Three to six bosons with an exponential well in one dimension: energy bounds

N bosons move in the one-dimensional continuum at zero total momentum, with H = Σpᵢ²/2m + Σv(rᵢⱼ) and
v(r) = −3 exp(−r).
Units are ħ = m = 1. Bound the ground-state energy E for N = 3 to 6, and decide which clusters are stable.

Bounds and ranges are rounded outwards (lower ends down, upper ends up), with pair levels rounded down, and ⟨h⟩ and its terms up. Percentages come from the printed numbers, and those after ≤ are rounded up.

Pair bounds. E is at least the number of pairs times the lowest level of h = −a∇² + v. Dropping each pair's overall motion gives a = 1/(N − 1); the Hall–Post identity Σ(pᵢ − pⱼ)² = NΣpᵢ² − (Σpᵢ)² drops nothing and gives a = 2/N. From above, exp(−Σrᵢⱼ²/2Ns) gives each pair ⟨h⟩ = a/4s + ⟨v⟩. Percentages are gaps to the best upper bound, relative to its size.

N = 3. With a = 0.5, E ≥ 3 × (−1.6406) = −4.9218 (7.1%); with a ≈ 0.6667, E ≥ 3 × (−1.5370) = −4.6110 (0.37%, 0.02 s). At s = 0.442, E ≤ 3 × (0.3771 − 1.8940) = −4.5507; a function of Σrᵢⱼ² reaches −4.5921.

N = 4. With a ≈ 0.3333, E ≥ 6 × (−1.7787) = −10.6722 (8.9%); with a = 0.5, E ≥ 6 × (−1.6406) = −9.8436 (0.44%, 0.01 s). At s = 0.346, E ≤ 6 × (0.3613 − 1.9844) = −9.7386; a function of Σrᵢⱼ² reaches −9.7934.

N = 5. With a = 0.25, E ≥ 10 × (−1.8708) = −18.7080 (9.4%); with a = 0.4, E ≥ 10 × (−1.7178) = −17.1780 (0.46%, 0.01 s). At s = 0.288, E ≤ 10 × (0.3473 − 2.0493) = −17.0200; a function of Σrᵢⱼ² reaches −17.0873.

N = 6. With a = 0.2, E ≥ 15 × (−1.939) = −29.085 (9.5%); with a ≈ 0.3333, E ≥ 15 × (−1.779) = −26.685 (0.47%, 0.02 s). At s = 0.248, E ≤ 15 × (0.3361 − 2.1004) = −26.4645; a function of Σrᵢⱼ² reaches −26.5419.

Upper bounds from sums of K Gaussians exp(−Σcᵢⱼrᵢⱼ²), symmetrized as needed:
system | K | E ≤ | gap to the best lower bound | time
N = 3 | 1 | −4.550 | 1.3% | 0.02 s
N = 3 | 4 | −4.594 | 0.37% | 0.2 s
N = 3 | 12 | −4.594 | 0.37% | 0.5 s
N = 3 | 32 | −4.594 | 0.37% | 2.1 s
N = 4 | 1 | −9.738 | 1.1% | 0.02 s
N = 4 | 4 | −9.800 | 0.44% | 0.2 s
N = 4 | 10 | −9.800 | 0.44% | 1.1 s
N = 4 | 24 | −9.800 | 0.44% | 6.0 s
N = 5 | 1 | −17.02 | 0.92% | 0.02 s
N = 5 | 2 | −17.100 | 0.46% | 0.6 s
N = 5 | 6 | −17.100 | 0.46% | 5.8 s
N = 5 | 14 | −17.100 | 0.46% | 28 s
N = 6 | 1 | −26.46 | 0.85% | 0.2 s
N = 6 | 2 | −26.56 | 0.47% | 9.4 s
N = 6 | 4 | −26.56 | 0.47% | 28 s
N = 6 | 7 | −26.56 | 0.47% | 88 s
Temple's inequality is not used, as it needs ⟨H²⟩, which for this potential and these states was not available in closed form.

Uncertified moments, in h's lowest level / in the last trial state:
N | ⟨T⟩ | rms r | R: probability of r < R
3 | 1.102 / 1.110 | 0.7008 / 0.6897 | 0.077: 0.100 / 0.098; 0.43: 0.503 / 0.497; 1.4: 0.948 / 0.952
4 | 2.114 / 2.135 | 0.6169 / 0.6043 | 0.068: 0.099 / 0.096; 0.38: 0.502 / 0.494; 1.2: 0.943 / 0.949
5 | 3.396 / 3.434 | 0.5603 / 0.5479 | 0.062: 0.099 / 0.095; 0.34: 0.494 / 0.484; 1.1: 0.945 / 0.952
6 | 4.931 / 4.988 | 0.5188 / 0.5070 | 0.058: 0.100 / 0.096; 0.32: 0.499 / 0.488; 1: 0.941 / 0.948
Dividing ⟨h⟩'s excess by h's even-parity gap bounds the chance that a pair is outside that level: (−1.53133 + 1.5370)/1.5256 ≤ 0.38% for N = 3, (−1.63333 + 1.6406)/1.5793 ≤ 0.47% for N = 4, (−1.71000 + 1.7178)/1.5961 ≤ 0.49% for N = 5 and (−1.7706 + 1.779)/1.596 ≤ 0.53% for N = 6.

Results. Two particles have energy in [−1.3844, −1.3843]. For N = 3, −4.6110 ≤ E ≤ −4.594: it is 3.209 to 3.227 below its lowest break-up threshold. For N = 4, −9.8436 ≤ E ≤ −9.800: it is 5.189 to 5.250 below its lowest break-up threshold. For N = 5, −17.1780 ≤ E ≤ −17.100: it is 7.25 to 7.38 below its lowest break-up threshold. For N = 6, −26.685 ≤ E ≤ −26.56: it is 9.38 to 9.59 below its lowest break-up threshold.